The order of the low levels of He₃⁴⁺ (isosceles triangle with apex angle 90°, R = 2 bohr)

Two electrons move in the continuum around fixed nuclei: He(1) and He(3) are each a distance R from He(2), at an angle of 90°, where R = 2. In atomic units Ĥ = h₁ + h₂ + 1/r₁₂, with h = −∇²/2 − 2/r_He(1) − 2/r_He(2) − 2/r_He(3). Energies omit the nuclear repulsion, 2·4/2 + 4/2.828 ≈ 5.414. The point group is C2v, with He(1) at (0, 1.41, −0.47), He(2) at (0, 0, 0.94) and He(3) at (0, −1.41, −0.47). Levels are numbered 1¹A₁, 2¹A₁, … in each sector. How much of their order can be proved?

Bounds are rounded outwards (lower ones down, upper ones up). Gaps come from the printed numbers.

The states of h below −1.43 are counted by the eigenvalues above 1 of its Birman–Schwinger kernel. Expanding that in 1518 Sturmians, with a bound on the rest, shows that eigenvalue number 13 is at most 0.962, so there are only 12: 6×a₁ + 3×b₂ + 2×b₁ + a₂. Gaussian orbitals |i⟩ approximate those, and 3×b₂ + 2×b₁ + 4×a₁ + a₂ more allow for correlation. Bounds on their residuals prove h ≥ Σ eᵢ|i⟩⟨i| − 1.43(1 − P), where P projects on all 22. These are the main ones used below, with their radius about the centre of charge, their mean inverse distance from each kind of centre (which shows where they sit) and their e:

orbital | √⟨r²⟩ | ⟨1/r_He(1)⟩ | ⟨1/r_He(2)⟩ | e
1a₁ | 1.25 | 0.71 | 1.51 | −4.169
1b₂ | 1.63 | 1.21 | 0.53 | −3.677
2a₁ | 1.55 | 0.99 | 1.12 | −3.545
1b₁ | 1.82 | 0.51 | 0.63 | −2.269
3a₁ | 1.8 | 0.65 | 0.58 | −2.185
2b₂ | 2.0 | 0.55 | 0.68 | −1.994

Without repulsion a configuration has its bare energy, the sum of its e. A state with an electron outside P is only known to lie above −4.169 − 1.43 = −5.599, a ceiling on every bound from these orbitals. Bazley's projection restores part of the repulsion: by Cauchy–Schwarz, 1/r₁₂ is at least the operator that is (Q r₁₂ Q)⁻¹ on a set Q of configurations and 0 elsewhere, so that replacement lowers every level. Here Q holds all 484 products, and the true Ĥ in the same space gives upper bounds (14 s). Each gap is relative to the level's distance below the one-electron ion at −4.168.

level | leading configuration (uncertified) | its bare energy | lower | upper | gap
1¹A₁ | (1a₁)² 83% | −4.169 − 4.169 = −8.338 | −7.615 | −7.591 | 0.70%
1³B₂ | 1a₁ 1b₂ 98% | −4.169 − 3.677 = −7.846 | −7.381 | −7.375 | 0.19%
1¹B₂ | 1a₁ 1b₂ 89% | −4.169 − 3.677 = −7.846 | −7.215 | −7.197 | 0.59%
1³A₁ | 1a₁ 2a₁ over 99% | −4.169 − 3.545 = −7.714 | −7.204 | −7.195 | 0.30%
2¹A₁ | (1b₂)² 37% | −3.677 − 3.677 = −7.354 | −6.986 | −6.955 | 1.1%
2³B₂ | 1b₂ 2a₁ 98% | −3.677 − 3.545 = −7.222 | −6.802 | −6.796 | 0.23%
3¹A₁ | 1a₁ 2a₁ 48% | −4.169 − 3.545 = −7.714 | −6.603 | −6.515 | 3.7%
2¹B₂ | 1b₂ 2a₁ 82% | −3.677 − 3.545 = −7.222 | −6.301 | −6.206 | 4.7%
4¹A₁ | (2a₁)² 54% | −3.545 − 3.545 = −7.090 | −6.265 | −6.177 | 4.4%
1³B₁ | 1a₁ 1b₁ 97% | −4.169 − 2.269 = −6.438 | −5.936 | −5.919 | 0.97%
1¹B₁ | 1a₁ 1b₁ 95% | −4.169 − 2.269 = −6.438 | −5.872 | −5.840 | 1.9%
2³A₁ | 1a₁ 3a₁ 97% | −4.169 − 2.185 = −6.354 | −5.857 | −5.836 | 1.3%
5¹A₁ | 1a₁ 3a₁ 85% | −4.169 − 2.185 = −6.354 | −5.798 | −5.755 | 2.7%
3³B₂ | 1a₁ 2b₂ 96% | −4.169 − 1.994 = −6.163 | −5.669 | −5.636 | 2.2%

The same calculation puts every other level at −5.615 or above, so exactly 8·1 + 6·3 = 26 states lie lower, counting each level's spin and spatial degeneracy. The proved order is 1¹A₁ < 1³B₂ < {1¹B₂, 1³A₁} < 2¹A₁ < 2³B₂ < 3¹A₁ < {2¹B₂, 4¹A₁} < 1³B₁ < {1¹B₁, 2³A₁} < 5¹A₁ < 3³B₂, with overlapping enclosures in braces.

Separate Temple–Lehmann bounds with correlated Gaussians narrow 1¹A₁ to [−7.5936191, −7.5935454], 1³B₂ to [−7.375705, −7.3756754], 1¹B₂ to [−7.1994290, −7.1993940] and 2³B₂ to [−6.797153, −6.797095].

Where one configuration makes up at least half of both a triplet and a singlet of the same symmetry, the best of these enclosures test Hund's rule. The means are those of the pure configuration in each spin:

configuration | levels | ⟨r₁₂⟩ | ⟨1/r₁₂⟩ | singlet − triplet | lower level
1a₁ 1b₂ | 1³B₂, 1¹B₂ | 2.29, 1.69 | 0.484, 0.786 | [0.1762464, 0.1763110] | triplet
1b₂ 2a₁ | 2³B₂, 2¹B₂ | 2.60, 1.47 | 0.424, 1.03 | [0.496095, 0.591153] | triplet
1a₁ 1b₁ | 1³B₁, 1¹B₁ | 2.13, 1.92 | 0.544, 0.662 | [0.047, 0.096] | triplet
1a₁ 3a₁ | 2³A₁, 5¹A₁ | 2.14, 2.01 | 0.542, 0.660 | [0.038, 0.102] | triplet